Quenched free energy of a disordered Ising ladder

Ising spins ± sit on an infinite two-leg ladder. A step adds a rung, with weight u if its spins are equal or v if not, times x and y for equal spins along the first and second leg. Steps are independently of type A with (x, y) = (4, 2) or B with (x, y) = (2, 1), with probabilities 2/3 and 1/3, and u = 1 and v = 2 throughout. Bound γ = lim ⟨ln Z⟩/N = −βf per step.

Bounds are rounded outwards (lower ones down, upper ones up), as are the least and greatest ratios below. Gaps come from the printed numbers.

The state is the last rung, parallel or opposite. From the old state (row) to the new (column), the transfer matrices are A = [9 12; 6 18] and B = [3 6; 3 6].

By Jensen, averaging Z itself bounds γ from above: (2/3)A + (1/3)B = [7 10; 5 14] has the characteristic polynomial λ² − 21λ + 48 and top eigenvalue (21 + √249)/2 ≈ 18.38987, so γ ≤ 2.9118. Multiplying each type's matrix by some c > 0 only adds ⟨ln c⟩ to γ, but can improve this annealed bound (Morita). Annealing shifts the types' frequencies to 0.837 and 0.163, and c = (2, 5) counters that. It gives [17 26; 13 34], with eigenvalue (51 + √1641)/2 ≈ 45.7546, and subtracting (2/3) ln 2 + (1/3) ln 5 leaves γ ≤ 2.8248. Such weights on runs of 2, 3 and 4 steps give 2.8246279, 2.8246279 and 2.8246279. From below, ln Z is convex in the entries' logarithms, so each entry may be replaced by its geometric mean: [6.24025 9.52441; 4.76220 12.4805] has eigenvalue 16.7828, and γ ≥ 2.8203.

End the product of matrices with the column e = (1, 1), which doesn't change γ. A step M after the k steps W multiplies Z by a weighted mean of the ratios of WMe's components to We's, whatever came earlier. So the mean logarithms of the least and greatest ratio bound γ.
k = 0: Ae = (21, 24): 21 to 24; Be = (9, 9): 9. So (2/3) ln 21 + (1/3) ln 9 ≤ γ ≤ (2/3) ln 24 + (1/3) ln 9, or 2.762 ≤ γ ≤ 2.852.
k = 1: AAe = (477, 558): 159/7 to 93/4; ABe = (189, 216): 9; BAe = (207, 207): 23; BBe = (81, 81): 9. So (4/9) ln(159/7) + (1/3) ln 9 + (2/9) ln 23 ≤ γ ≤ (4/9) ln(93/4) + (1/3) ln 9 + (2/9) ln 23, or 2.817 ≤ γ ≤ 2.828.
k = 2: AAAe = (10989, 12906): 1221/53 to 717/31; AABe = (4293, 5022): 9; ABAe = (4347, 4968): 23; ABBe = (1701, 1944): 9; BAAe = (4779, 4779): 531/23; BABe = (1863, 1863): 9; BBAe = (1863, 1863): 23; BBBe = (729, 729): 9. So 2.8237 ≤ γ ≤ 2.8250.
k = 3: AAAAe = (253773, 298242): 23.093 to 23.109; AAABe = (98901, 116154): 9; AABAe = (98739, 115506): 23; AABBe = (38637, 45198): 9; ABAAe = (100359, 114696): 531/23; ABABe = (39123, 44712): 9; ABBAe = (39123, 44712): 23; ABBBe = (15309, 17496): 9; BAAAe = (110403, 110403): 1363/59; BAABe = (43011, 43011): 9; BABAe = (42849, 42849): 23; BABBe = (16767, 16767): 9; BBAAe = (43011, 43011): 531/23; BBABe = (16767, 16767): 9; BBBAe = (16767, 16767): 23; BBBBe = (6561, 6561): 9. The unrounded ratios give 2.82453 ≤ γ ≤ 2.82467.

Gaps are relative to the plain annealed bound's excess over the last row's midpoint, 0.0872.
k | sequences | γ ≥ | γ ≤ | gap | time
3 | 16 | 2.82453 | 2.82467 | 0.16% | <0.01 s
4 | 32 | 2.824617 | 2.824632 | 0.017% | <0.01 s
5 | 64 | 2.8246266 | 2.8246284 | 0.0021% | <0.01 s
6 | 128 | 2.82462773 | 2.82462793 | 0.00023% | <0.01 s

The periodic chain ABA = [1323 3024; 1512 3456] grows at 2.8240 per step, below γ. Long pure stretches, with eigenvalues (27 + 3√41)/2 and 9, give 2.8258, above γ.